Proving the ground-state spin of a six-site piece of the triangular lattice as a site energy varies

The sites, with one orbital each, lie on a triangular grid:

 1       2
   3   4   5
 6

The six nearest-neighbour bonds are 3–4–5, 1–3, 2–4, 2–5 and 3–6. The Hamiltonian is H = −t Σ hᵢⱼ + U Σ nᵢ↑nᵢ↓, where hᵢⱼ = Σσ (c†ᵢσ cⱼσ + h.c.) hops along a bond. Here t = −1 and U = 4, so energies are in units of |t|.

Let H(λ) be this Hamiltonian with the energy of sites 1 and 6 lowered by λ. E(S) is the finite model's lowest energy with six electrons and total spin S. Which spin is lowest at each point of 1.5 ≤ λ ≤ 5?

Lower bounds are rounded down, intervals where the spin is proved are rounded inwards, and those that contain a crossing outwards. Percentages come from the printed intervals.

Values on a grid prove nothing in between, but each E is a minimum of functions linear in λ, and so is concave. It therefore lies above the chord through any two lower bounds, between their points, and below the straight line ⟨H(λ)⟩ of any one trial state, whose slope is that state's occupation of the shifted sites, with a minus sign. The lower bounds below come from verified Cholesky factorizations (the numbers of multiplets are 175 for S = 0 and 189 for S = 1; 0.4 s in all), and the lines from the lowest state at each point, rounded upwards.

λ | E(0) ≥ | line above E(0) | E(1) ≥ | line above E(1) | other spins ≥
1.5 | −5.9429 | −2.7011 − 2.1611λ | −5.9925 | −2.8282 − 2.1094λ | −4.9711
2.2 | −7.4892 | −2.5137 − 2.2615λ | −7.4961 | −2.6784 − 2.1897λ | −6.4775
2.3 | −7.7162 | −2.4761 − 2.2782λ | −7.7157 | −2.6487 − 2.203λ | −6.6995
2.5 | −8.1753 | −2.3915 − 2.3134λ | −8.1591 | −2.5818 − 2.2308λ | −7.1502
3 | −9.3560 | −2.1221 − 2.4112λ | −9.3320 | −0.0785 − 3.0844λ | −8.3234
3.035 | −9.4405 | −2.1002 − 2.4185λ | −9.4402 | −0.0418 − 3.0966λ | −8.4083
3.5 | −10.5880 | −1.7777 − 2.5171λ | −10.9132 | 0.3995 − 3.2321λ | −9.5734
5 | −15.5018 | 2.4564 − 3.5916λ | −16.0101 | 1.7169 − 3.5453λ | −13.6896

The lines above E(1) from λ = 3.5 and 5 meet at λ ≈ 4.206258, at a height of −13.1955. The nearest rival chord, under E(0), is at −12.9016 there and clears both ends too, so S = 1 on that whole interval. Between λ = 3.5 and 3.035, the chord under E(0) minus the line 0.3995 − 3.2321λ above E(1) goes from 0.32485 to −0.0305765, which gives S = 1 from 3.5 down to 3.076. Between λ = 2.5 and 2.3, the chord under E(1) minus the line −2.3915 − 2.3134λ above E(0) goes from 0.0159 to −0.00338, which gives S = 0 from 2.5 down to 2.336. The points were chosen one at a time, each near the middle of a long stretch that was still open. Using every interval's chords and the lines from its two ends, they decide this much:

point added | proved | share of the range left open
1.5 and 5 | S = 1 on (1.5, 1.57) and (4.38, 5) | 80%
3 | S = 1 on (1.5, 1.79) and (3.93, 5); S = 0 on (2.88, 3.02) | 57%
2.5 | S = 1 on (1.5, 1.9) and (3.93, 5); S = 0 on (2.4, 3.02) | 40%
3.5 | S = 1 on (1.5, 1.9) and (3.04, 5); S = 0 on (2.4, 3.03) | 15%
2.2 | S = 1 on (1.5, 2.26) and (3.04, 5); S = 0 on (2.34, 3.03) | 2.6%
2.3 | S = 1 on (1.5, 2.291) and (3.04, 5); S = 0 on (2.297, 3.031) | 0.43%
3.035 | S = 1 on (1.5, 2.291) and (3.036, 5); S = 0 on (2.297, 3.035) | 0.20%

The triplet and the singlet cross somewhere in 2.291 ≤ λ ≤ 2.297. At λ = 2.3 their lines' slopes are −2.203 and −2.2782, so raising λ favours the singlet. The singlet and the triplet cross somewhere in 3.035 ≤ λ ≤ 3.036. At λ = 3.035 their lines' slopes are −2.4185 and −3.0966, so raising λ favours the triplet.